Thermal magnetization of the spin-½ XY ferromagnet in a field on the medial martini lattice at T = 10

The infinite medial martini lattice has sites A to F in each cell (x,y). The bonds are A–B, A–C, A–E(1,−1), A–F(0,−1), B–C, B–D, B–E, C–D, C–F, D–E, D–F, E–F(−1,0) and their translates, where a bare letter means cell 0. Each site has Pauli matrices X, Y, Z, and H is the sum of −XᵢXⱼ − YᵢYⱼ over bonds and −2 Zᵢ over sites. Bound ⟨Z₁⟩, where spin 1 is on A, in any equilibrium state at temperature T = 10 that has all of H's symmetries.

Bounds are rounded outwards (lower ones down, upper ones up), unless marked "about". Gaps come from the printed numbers.

In equilibrium no local operator a can lower the free energy, which gives the energy–entropy balance ⟨a†[H,a]⟩/T ≥ ⟨a†a⟩ ln(⟨a†a⟩/⟨aa†⟩). The right side is convex, and so at least its tangent (1 + t)⟨a†a⟩ − c⟨aa†⟩ whenever c ≥ eᵗ.

Number the nearby sites 2 = B, 3 = C, 4 = E(1,−1), 5 = F(0,−1), 6 = D, 7 = E. Then [H, X₁] = 2iZ₁Y₂ + 2iZ₁Y₃ + 2iZ₁Y₄ + 2iZ₁Y₅ − 4iY₁ and [H, Z₁] = 2iY₁X₂ − 2iX₁Y₂ + 2iY₁X₃ − 2iX₁Y₃ + 2iY₁X₄ − 2iX₁Y₄ + 2iY₁X₅ − 2iX₁Y₅, and so on. Symmetry, with complex conjugation, reduces the averages needed below to m₁ = ⟨Z₁⟩, m₂ = ⟨X₁X₂⟩, m₃ = ⟨X₁X₄⟩, m₄ = ⟨Z₁Z₂⟩, m₅ = ⟨X₂X₃⟩, m₆ = ⟨X₁X₆⟩, m₇ = ⟨X₁X₇⟩, m₈ = ⟨X₂X₄⟩ and m₉ = ⟨X₂X₅⟩. Each inequality is scaled to whole numbers.

For a lower bound:
a = X₁ + iY₁ has ⟨a†a⟩ = 2 − 2m₁, ⟨aa†⟩ = 2 + 2m₁ and ⟨a†[H,a]⟩ = −8 + 8m₁ + 8m₂ + 8m₃, and with t = 1/8, c = 17/15 gives −47 + 319m₁ + 48m₂ + 48m₃ ≥ 0.
a = Z₂ + iX₁Y₂ − iY₁X₂ − Z₁ has ⟨a†a⟩ = 4 + 8m₂ − 4m₄, ⟨aa†⟩ = 4 − 8m₂ − 4m₄ and ⟨a†[H,a]⟩ = 16 + 56m₂ + 16m₃ − 16m₄ + 24m₅ + 8m₆ + 8m₇ + 8m₈ + 8m₉, and with t = 1, c = 11/4 gives 23 − 162m₂ + 8m₃ − 23m₄ + 12m₅ + 4m₆ + 4m₇ + 4m₈ + 4m₉ ≥ 0.
Added with weights 4, 1, these make −165 + 1276m₁ + 30m₂ + 200m₃ − 23m₄ + 12m₅ + 4m₆ + 4m₇ + 4m₈ + 4m₉ ≥ 0. As no m exceeds 1 in size, m₁ ≥ −1/11, about −0.091.

For an upper bound:
a = X₁ − iY₁ has ⟨a†a⟩ = 2 + 2m₁, ⟨aa†⟩ = 2 − 2m₁ and ⟨a†[H,a]⟩ = 8 + 8m₁ + 8m₂ + 8m₃, and with t = 1, c = 11/4 gives 23 − 87m₁ + 8m₂ + 8m₃ ≥ 0.
As no m exceeds 1 in size, m₁ ≤ 13/29, about 0.448.

Imposing this for every a on k connected sites, at 12 equally spaced t up to ±0.6875, with stationarity and positive density matrices on k + 1 sites, is a semidefinite program. Gaps are relative to the last interval's midpoint, 0.189.
k | shapes of k sites | unknown averages | m₁ ≥ | m₁ ≤ | gap | time
1 | 2 | 8 | −0.130 | 0.390 | 275% | 0.1 s
2 | 3 | 38 | 0.134 | 0.235 | 53% | 0.5 s
3 | 7 | 229 | 0.150 | 0.227 | 41% | 11 s

At k = 3, the range is [−1.000, 1.000] without the balance inequalities, [0.149, 0.406] with only the negative t, [0.132, 0.227] with only the positive t, and [0.149, 0.228] with four t up to ±0.5625. Leaving out stationarity gives [0.149, 0.228]. At other temperatures, with the t spaced to suit, it is [0.047, 0.052] at T = 40, [0.089, 0.108] at T = 20, [0.177, 0.443] at T = 5 and [0.120, 0.661] at T = 5/2.